A band-filling lower bound for the Hubbard model on the stacked kagome lattice at n = 1

Spin-½ electrons move on an infinite three-dimensional lattice with sites A, B and C in each cell. Each cell's bonds, with the far end's cell offset in brackets, are of two types:
  α: A–B, A–C, B–C, B–A(1,0,0), C–A(0,1,0), B–C(1,−1,0), with t = 1
  β (between layers): A–A(0,0,1), B–B(0,0,1), C–C(0,0,1), with t = 0.5
Each site has six bonds.

  H = −Σ_bonds t T_ij + Σ_sites U d_i,

with T_ij = Σ_σ (c†_iσ c_jσ + h.c.), n_i = n_i↑ + n_i↓ and d_i = n_i↑ n_i↓. Here U = 4. There is n = 1 electron per site, and e is the ground-state energy per site. How well does Pauli's principle for the Hubbard operators bound e?

Bounds are rounded outwards (lower ones down, upper ones up), and a tiny safety margin can shift even round values. Gaps and percentages come from the printed numbers.

All sites are equivalent, so a ground state averaged over lattice symmetries and spin rotations has ⟨n_iσ⟩ = 1/2. Split c_σ into ξ_σ = c_σ(1 − n_−σ) and η_σ = c_σ n_−σ. Their mean anticommutators are 1/2 and 1/2, with no cross term. On a site Σ_σ η†η = 2d and ξ†η = 0, so for any μ and λ, H − μN is a quadratic form in (ξ, η). Each level ε of the hopping matrix gives it the block [[ε − μ, ε − λ], [ε − λ, ε − μ + 2]]. Since 0 ≤ A†A ≤ {A, A†} for any sum A of these operators, the matching block of occupations lies between 0 and diag(1/2, 1/2). Its least energy f is the sum of the negative eigenvalues of that diagonal matrix times the form's block. They solve E² − τE + D = 0, with τ the product's trace and D its determinant. With both spins,
  e ≥ μ + 2 avg f(ε),
where avg is the mean over the levels.

At wave vector k the levels solve ε³ + (3 cos k₃)ε² − (4.5 + 2 cos k₁ + 2 cos k₂ + 2 cos(k₁ − k₂) − 1.5 cos 2k₃)ε + 4 + 4 cos k₁ + 4 cos k₂ − 5.25 cos k₃ − cos(k₁ + k₃) − cos(k₁ − k₃) + 4 cos(k₁ − k₂) − cos(k₂ + k₃) − cos(k₂ − k₃) − cos(k₁ − k₂ + k₃) − cos(k₁ − k₂ − k₃) + 0.25 cos 3k₃ = 0. Let w sum the products of t over the walks of j steps from A to each site. By j:
    1: 1 on B(−1,0,0), C(0,−1,0), B, C; 0.5 on A(0,0,−1), A(0,0,1). Σw² = 4.5.
    2: 4.5 on A; 1 on 20 sites; 0.25 on A(0,0,−2), A(0,0,2). Σw² = 40.375.
    3: 8.5 on 4 sites; 6.375 on A(0,0,−1), A(0,0,1); 4 on A; 2 on 10 sites; 1.5 on 24 sites; 1 on 12 sites; 0.75 on 8 sites; 0.125 on A(0,0,−3), A(0,0,3). Σw² = 496.8125.
    4: 40.375 on A; 18 on 4 sites; 15.5 on 8 sites; 15 on 4 sites; 14 on 4 sites; 8 on A(0,0,−1), A(0,0,1); 6.25 on A(0,0,−2), A(0,0,2); 6 on A(−1,1,0), A(1,−1,0); 4 on 28 sites; 3 on 4 sites; 2 on 26 sites; 1.5 on 24 sites; 1 on 16 sites; 0.5 on 8 sites; 0.0625 on A(0,0,−4), A(0,0,4). Σw² ≈ 7470.3.
    5: 102.875 on 4 sites; 85.3125 on A(0,0,−1), A(0,0,1); 80 on A; 46 on 4 sites; 44 on 4 sites; 42 on A(−1,1,0), A(1,−1,0); 41.25 on 8 sites; 33.75 on 8 sites; 31.25 on 8 sites; 25 on 8 sites; 22 on 4 sites; 18.75 on 8 sites; 15 on 4 sites; 10 on 18 sites; 8 on A(−1,−1,0), A(1,1,0); 7.5 on 8 sites; 6 on 4 sites; 5.15625 on A(0,0,−3), A(0,0,3); 5 on 32 sites; 4 on 4 sites; 2.5 on 56 sites; 2 on 10 sites; 1.25 on 24 sites; 1 on 12 sites; 0.3125 on 8 sites; 0.03125 on A(0,0,−5), A(0,0,5). Σw² ≈ 128090.
The moment M_j = avg ε^j is (−1)^j w at the start, and M_2j = Σw². These and longer walks give M_1 = 0, M_2 = 4.5, M_3 = −4, M_4 = 40.375, M_5 = −80, M_6 = 496.8125, M_7 = −1466.5 and M_8 ≈ 7470.3. Numbers marked ≈ are rounded from exact fractions, which the later steps use.

A site's |t| add up to 5, so x = ε/5 lies in [−1, 1], and any polynomial p(x) ≤ f there gives a bound. It suffices that p ≤ 0, p ≤ τ and p² − τp + D ≥ 0, which exact root isolation confirms. The mean of x^j is M_j/5^j.
  μ = 0.8, λ = 0: τ = ε + 0.2, D = 0.1ε − 0.24, p = −2.665x² + 2.5x − 0.593, and 0.8 + 2(−0.593 − 2.665 × 0.18) gives e ≥ −1.3454.
  μ = 1, λ = 0.2: τ = ε, D = 0.1ε − 0.26, p = 1.163x⁴ − 0.357x³ − 3.252x² + 2.785x − 0.631, and 1 + 2(−0.631 − 3.252 × 0.18 − 0.357 × (−0.032) + 1.163 × 0.0646) gives e ≥ −1.2597.
  μ = 1.1, λ = 0.2: τ = ε − 0.1, D = 0.05ε − 0.2575, p = −3.448x⁶ + 0.318x⁵ + 5.294x⁴ − 0.534x³ − 4.353x² + 2.827x − 0.606, and 1.1 + 2(−0.606 − 4.353 × 0.18 − 0.534 × (−0.032) + 5.294 × 0.0646 + 0.318 × (−0.0256) − 3.448 × 0.031796) gives e ≥ −1.1965.
For the last, with each entry rounded from its exact value:
ε | τ | D | roots | f | p
−5 | −5.100 | −0.508 | −5.198, 0.098 | −5.198 | −5.724
−3.75 | −3.850 | −0.445 | −3.962, 0.112 | −3.962 | −3.964
−2.5 | −2.600 | −0.383 | −2.740, 0.140 | −2.740 | −2.774
−1.25 | −1.350 | −0.320 | −1.556, 0.206 | −1.556 | −1.557
0 | −0.100 | −0.258 | −0.560, 0.460 | −0.560 | −0.606
1.25 | 1.150 | −0.195 | −0.150, 1.300 | −0.150 | −0.160
2.5 | 2.400 | −0.133 | −0.054, 2.454 | −0.054 | −0.061
3.75 | 3.650 | −0.070 | −0.019, 3.669 | −0.019 | −0.023
5 | 4.900 | −0.008 | −0.002, 4.902 | −0.002 | −0.502

Upper bounds come from trial states. Uncorrelated sites, filled at random so as to minimize just the on-site terms, have energy 0. A Hartree–Fock state in a doubled cell (local spins up to 0.02, hardly any net spin) gives e ≤ −0.7958. Separate rods holding 16/27 of the bonds, in matrix-product states of bond dimension 120, give e ≤ −0.7859. A gap is the distance from a lower bound to −0.7958, relative to the energy 0.7958 gained over the uncorrelated sites.

Higher degrees use longer walks:
highest degree allowed | μ | λ | lower bound | gap | seconds
2 | 0.8 | 0 | −1.3454 | 69% | 0.3
4 | 1 | 0.2 | −1.2597 | 58% | 0.3
6 | 1.1 | 0.2 | −1.1965 | 50% | 0.3
8 | 1.28 | 0.38 | −1.1639 | 46% | 0.4
12 | 1.34 | 0.34 | −1.1568 | 45% | 0.7
16 | 1.33 | 0.34 | −1.1556 | 45% | 2
24 | 1.33 | 0.34 | −1.1549 | 45% | 2

Bounding the two parts of H separately gives −1.8100 for the free band (at degree 24) and 0 for the on-site term, a gap of 127%. The table's last row closes 65% of that. With λ = μ, so that no multiple of ξ†η = 0 is added to H − μ Σ c†c, degree 24 gives −1.4347 in place of −1.1549.

Anderson's bound instead spreads one cell of H − μN over equivalent terms of an operator h on the sites A010 B010 C010 B011 C100 A110, numbered from 1, and takes its lowest level over all particle numbers. Sites are named by position, so B100 is site B of cell (1,0,0). The best weights, at μ = 2.12, round to
  h = −5.82(T_12 + T_23 + T_25 + T_26)/4 − 0.18(T_13 + T_56)/2 − 1.5 T_24 + 1.23(d_1 + d_3 + d_5 + d_6)/4 + 10.76 d_2 + 0.01 d_4 − 0.9(n_1 + n_3 + n_5 + n_6)/4 − 5.49 n_2 + 0.03 n_4.
With 0, 1, 2, … electrons the lowest levels are about 0.00, −7.06, −10.12, −10.41, −10.64, −10.674, −10.698, −10.686, −10.664, −10.52, −10.37, −7.56, −0.72. The proved minimum gives e ≥ [−10.6978 + 2.12 × 3]/3 ≥ −1.4460. A separate certificate, not shown, has less rounded coefficients, and its own minimum over all particle numbers gives −1.4457.
Below, U varies, and new upper bounds are from mean-field states.
U | separate parts | degree 24 | cluster | upper bound
1 | −1.8100 | −1.5892 | −2.0001 | −1.5459
2 | −1.8100 | −1.4158 | −1.7913 | −1.2959
4 | −1.8100 | −1.1549 | −1.4457 | −0.7958
8 | −1.8100 | −0.8243 | −0.9411 | −0.4192
16 | −1.8100 | −0.5028 | −0.4538 | −0.2156
The cluster beats the degree-24 bound at U = 16.

Result: −1.1549 ≤ e ≤ −0.7958, a gap of 45%. The lower bound comes from band filling at degree 24, by a separate certificate that is not shown.